Weighted clusters for the SU(4) Heisenberg model on the bilayer square lattice, J = (1, 0.8)

SU(4) spins, each with four colours, sit on the infinite bilayer square lattice. Its 2D cell has two sites (A1, A2), and A1(1,0) is A1 shifted by (1,0) cells. Each cell's five bonds form two symmetry classes:
class 1, J₁ = 1: A1–A1(1,0), A1–A1(0,1), A2–A2(1,0), A2–A2(0,1) (in a layer, making separate nets)
class 2, J₂ = 0.8: A1–A2 (rungs, making dimers)
H = Σ J Pᵢⱼ counts each bond once. Pᵢⱼ swaps two sites' colours. Bound the ground-state energy per site, e.

Bounds are rounded outwards (lower ones down, upper ones up), and a tiny safety margin can shift even round values. Unless stated otherwise, gaps and percentages come from the printed numbers.

Let p₁, p₂ be the means of ⟨P⟩ over each class. Then e = 2p₁ + 0.4 p₂. The contents of Young diagrams with at most four rows show 4p₁ ≥ −3 on a four-arm star (A1, A1(1,0), A1(−1,0), A1(0,1), A1(0,−1)) and 4p₁ + p₂ ≥ −3 on a five-arm star (A1, A2, A1(1,0), A1(−1,0), A1(0,1), A1(0,−1)). Multiplying by 0.1 and 0.4 and summing gives e ≥ −1.5000.

Any state bounds e from above. These repeat a unit along the given cell vectors, perhaps with commuting or disjoint gates on top, so that interval arithmetic can evaluate them on the infinite lattice.
optimized unit | repeated by | e ≤
four unentangled spins | (1,1) (1,−1) | 10⁻⁶
one 8-site cluster | (2,0) (0,2) | −0.7604
one 8-site cluster joined by four 2-site gates | (2,0) (1,−2) | −0.7906

For Anderson's cluster bound, spread one cell's total couplings, 4 for p₁ and 0.8 for p₂, over the matching terms in a cluster, to make an operator W. Averaged over its symmetry copies, ⟨W⟩ = 2e in the ground state, so e ≥ λ/2 for its lowest eigenvalue λ. The weights can be tuned, and other terms added with weights that cancel over equivalent places, since neither changes that average. These are five of 31 clusters tried with tuned weights, each the best trade-off of bound and simplicity in its size range, except IV, picked as a weaker contrast:
I, A1 with four of its five neighbours: A1, A1(−1,0), A1(0,1), A1(0,−1), A2
II, A1 with its five neighbours: A1, A2, A1(1,0), A1(−1,0), A1(0,1), A1(0,−1)
III, A1 with its five neighbours and two further sites: A1, A1(−1,0), A1(1,0), A1(0,1), A1(0,−1), A2, A1(−1,1), A1(−1,−1)
IV, a class-1 square with four of its twelve neighbours: A1, A1(1,0), A1(1,1), A1(0,1), A2, A2(1,0), A2(0,1), A2(1,1)
V, A1 with its five neighbours and four further sites: A1, A1(−1,0), A1(1,0), A1(0,1), A1(0,−1), A2, A1(−1,1), A1(−1,−1), A2(0,1), A2(0,−1)

The table has certified lower bounds on e, with the number of free weights in brackets. The gap is from a row's best bound to the best trial state's energy, relative to 1.3906, that state's depth below the infinite-temperature energy 0.6.
cluster | sites | bonds by class | equal weights | tuned weights | added pair terms | added three-site terms | gap | seconds
I | 5 | 3+1 | −1.9594 | −1.9594 (1) | −1.9594 (2) | −1.9594 (3) | 84% | 0.2
II | 6 | 4+1 | −1.4839 | none free | none free | none free | 50% | 0.1
III | 8 | 8+1 | −1.6817 | −1.4101 (4) | −1.4012 (11) | −1.4001 (31) | 44% | 1
IV | 8 | 8+4 | −1.9444 | none free | none free | none free | 83% | 0.1
V | 10 | 10+3 | −1.5232 | −1.3653 (6) | −1.3059 (18) | not run | 37% | 9
On V, tuned weights close 22% of the gap from −1.5232 and added pair terms 8.1%. The 6 sites of II beat the 8 of IV by 0.4605.

Number the sites of V from 1 to 10. Each row's terms share its weight evenly.
for | terms | equal weight | mean in a ground state of that W | tuned weight
p₁ | 1–2 | 0.4 | −0.433 | 0.93
p₁ | 1–3 | 0.4 | −0.595 | 0.59
p₁ | 1–4, 1–5 | 0.8 | −0.598 | 1.54
p₁ | 2–7, 2–8 | 0.8 | −0.719 | 0.48
p₁ | 4–7, 5–8 | 0.8 | −0.771 | 0.36
p₁ | 6–9, 6–10 | 0.8 | −0.883 | 0.1
p₂ | 1–6 | 4/15 | −0.071 | 0.61
p₂ | 4–9, 5–10 | 8/15 | −0.451 | 0.19
Equal weights let p₁ be −0.883 on 6–9 but −0.433 on the equivalent 1–2. Tuning gives these two terms the weights 0.050 and 0.93, and both means become −0.596 in a mixture of the tuned W's lowest states. For the Young diagrams [3,3,2,2], [4,2,2,2], [3,3,3,1], [4,3,2,1], [5,2,2,1], W's lowest levels are −2.7307, −2.7224, −2.7117, −2.6847, −2.6232, and no other sector goes below the least of them. With these rounded weights, interval Cholesky factorization proves W ≥ −2.7307, so e ≥ −1.3654. The table's −1.3653 comes from a separate certificate, with the weights tuned to seven decimals.

That optimum still tells apart operators that the lattice makes equivalent. Added terms equalize the sets (a), (b) and (c) in turn, each the best of up to four tried, using seven of the twelve further free weights.
set | added terms | mean just before its turn | weight
(a) | P on 1–9, 1–10 | 0.359 | 0.177
(a) | P on 2–6 | −0.128 | −0.027
(a) | P on 3–6 | −0.239 | −0.047
(a) | P on 4–6, 5–6 | 0.239 | −0.058
(a) | P on 7–9, 8–10 | −0.394 | −0.045
(b) | P on 1–7, 1–8 | 0.135 | 0.287
(b) | P on 2–4, 2–5 | −0.158 | −0.113
(b) | P on 3–4, 3–5 | −0.315 | −0.174
(c) | P on 3–7, 3–8 | 0.393 | −0.047
(c) | P on 4–8, 5–7 | 0.542 | 0.047
The eight earlier weights are now 0.798, 0.804, 1.633, 0.352, 0.324, 0.089, 0.635, 0.165. With this rounding, W ≥ −2.6161, so e ≥ −1.3081, a gain of 0.0573. With unrounded weights, the three steps bring 52.5%, 44.4% and 3.1% of the gain. The table's −1.3059 comes from a separate certificate, with all 18 free weights tuned to seven decimals.

The best lower bound is the table's entry for V with added pair terms, whose certificate isn't printed. So −1.3059 ≤ e ≤ −0.7906, which is 0.7906 to 1.3059 below the unentangled state's 0.
uncertified mean | optimum of cluster V | best trial state | difference × coefficient in e
p₁ | −0.5871 | −0.3356 | 0.5030
p₂ | −0.3290 | −0.2988 | 0.0121
The last column adds up to 0.5151, which differs from cluster V's gap of 0.5153 owing to rounding.

Retuning cluster III, without added terms, at other values of J₂ gives these bounds, beside its uncertified means:
J₂ | e ≥ | p₁ | p₂
0.2 | −1.2985 | −0.65 | 0.03
0.4 | −1.3077 | −0.63 | −0.25
0.6 | −1.3457 | −0.60 | −0.51
1 | −1.5001 | −0.50 | −1.00
1.2 | −1.6001 | −0.50 | −1.00
1.6 | −1.8001 | −0.50 | −1.00